Moment bounds for a ligand-bridged pair of spin-1 ions, with an extra electron

The cluster has five orbitals and seven electrons, with model parameters in eV:
- ions A and B: orbitals d₁ and d₂ at ε = −4.4; U = 4, J = 0.8
- ligand L: orbital p at ε = −4; U = 4
Each atom has Σ εᵢnᵢ + U Σ nᵢ↑nᵢ↓, plus Kanamori's (U − 5J/2)nᵢnⱼ − 2J Sᵢ·Sⱼ + J(c†ᵢ↑c†ᵢ↓cⱼ↓cⱼ↑ + h.c.) for each pair of its orbitals. The hopping −t Σσ (c†ᵢσ cⱼσ + h.c.) has t = 0.6 for A(d₁)–L(p) and B(d₁)–L(p).

E(S) is this finite model's lowest energy with total spin S, measured from −16.4 eV, the rounded minimum without hopping. Do high-degree operators on single atoms or bilinears between atoms give the better lower bound?

Bounds are rounded outwards (lower ones down, upper ones up). Gaps and percentages come from the printed numbers.

Writing n(s) for n electrons with spin s, the interacting atoms have these lowest energies at and near their fillings:
- A and B: 1(1/2) at −4.4; 2(0) at −5.6; 2(1) at −7.2; 3(1/2) at −5.2; 4(0) at −1.6
- L: 0(0) at 0; 1(1/2) at −4; 2(0) at −4

Without hopping, a lowest state has 2(1) on A, 2(0) on L and 3(1/2) on B, at −7.2 − 4 − 5.2. With it, numerical eigenvectors give E(1/2) ≤ −0.2824 and E(3/2) ≤ −0.3114. For certified lower bounds we minimize ⟨H⟩ over symmetric moments that make ⟨X†Y⟩ positive semidefinite for X and Y in one list for the whole cluster, in a state annihilated by Σnᵢ − 7, by the total Sᶻ − S and S⁺, and by operators that lead to an impossible sector. The list always has 1, c, c† and the bilinears within each atom.

One route adds the bilinears between atoms, which gives the D, Q and G conditions. The other makes each interacting atom's density matrix positive, and adds the spin-½ parts of its cubic operators c†cc and quintic ones c†c†ccc, with adjoints, in which just one orbital, a hopping one, appears an odd number of times. For example, with A's orbitals numbered in order, the commutator of c₁↑ with that atom's energy is −4.4c₁↑ + 4n₁↓c₁↑ + 1.6n₂↑c₁↑ + 2.4n₂↓c₁↑ − 0.8S⁻₂c₁↓ + 0.8c†₁↓c₂↓c₂↑. Spin dressing adds Sᶻc↑ + S⁻c↓, with an ion's spin and another atom's hopping electron.

constraints | moments for each S | seconds | E(1/2) ≥ | E(3/2) ≥ | gap/|E(1/2)|
atomic density matrices | 52, 52 | 0.1 | −0.623 | −0.3115 | 121%
those + cubic | 98, 98 | 0.4 | −0.399 | −0.3115 | 41%
those + cubic + quintic | 174, 174 | 0.5 | −0.3824 | −0.3115 | 35%
DQG | 91, 91 | 0.2 | −0.597 | −0.3115 | 111%
DQG + atomic density matrices | 96, 96 | 0.3 | −0.3532 | −0.3115 | 25%
both routes | 200, 200 | 0.7 | −0.3252 | −0.3115 | 15%
both + spin dressing | 248, 248 | 0.7 | −0.3033 | −0.3115 | 7.4%

For the doublet, which hopping takes down to −0.282 eV, DQG leaves 3.1 times the gap that the atomic route does. The trial states put the doublet 29 meV above the quartet, and the table proves at least 8.1 meV. These are some uncertified optimal moments for S = 1/2, each rounded on its own, where a hop is Σσ (c†c + h.c.).

mean of | first row | with cubic | DQG | last row | trial state, symmetrized
electrons in A(d₁) | 1.070 | 1.412 | 1.255 | 1.126 | 1.056
electrons in A(d₂) | 1.548 | 1.171 | 1.278 | 1.434 | 1.499
electrons in L(p) | 1.762 | 1.835 | 1.933 | 1.881 | 1.891
spin squared on A | 1.227 | 1.271 | 1.278 | 1.296 | 1.303
hop A(d₁)–L(p) | 0.915 | 0.609 | 0.333 | 0.491 | 0.472
spin product of A and B | −0.762 | −0.852 | −0.893 | −0.907 | −0.917

Scaling every hopping changes the comparison as follows, leaving out S = 3/2 (within 1 meV throughout).

S | factor | E(S) ≤ | with cubic | gap | DQG | gap
1/2 | 0.25 | −0.0175 | −0.0271 | 55% | −0.413 | 2260%
1/2 | 0.5 | −0.0702 | −0.1065 | 52% | −0.449 | 540%
1/2 | 2 | −1.1032 | −1.376 | 25% | −1.219 | 10%
1/2 | 4 | −3.6610 | −3.963 | 8.2% | −3.6880 | 0.74%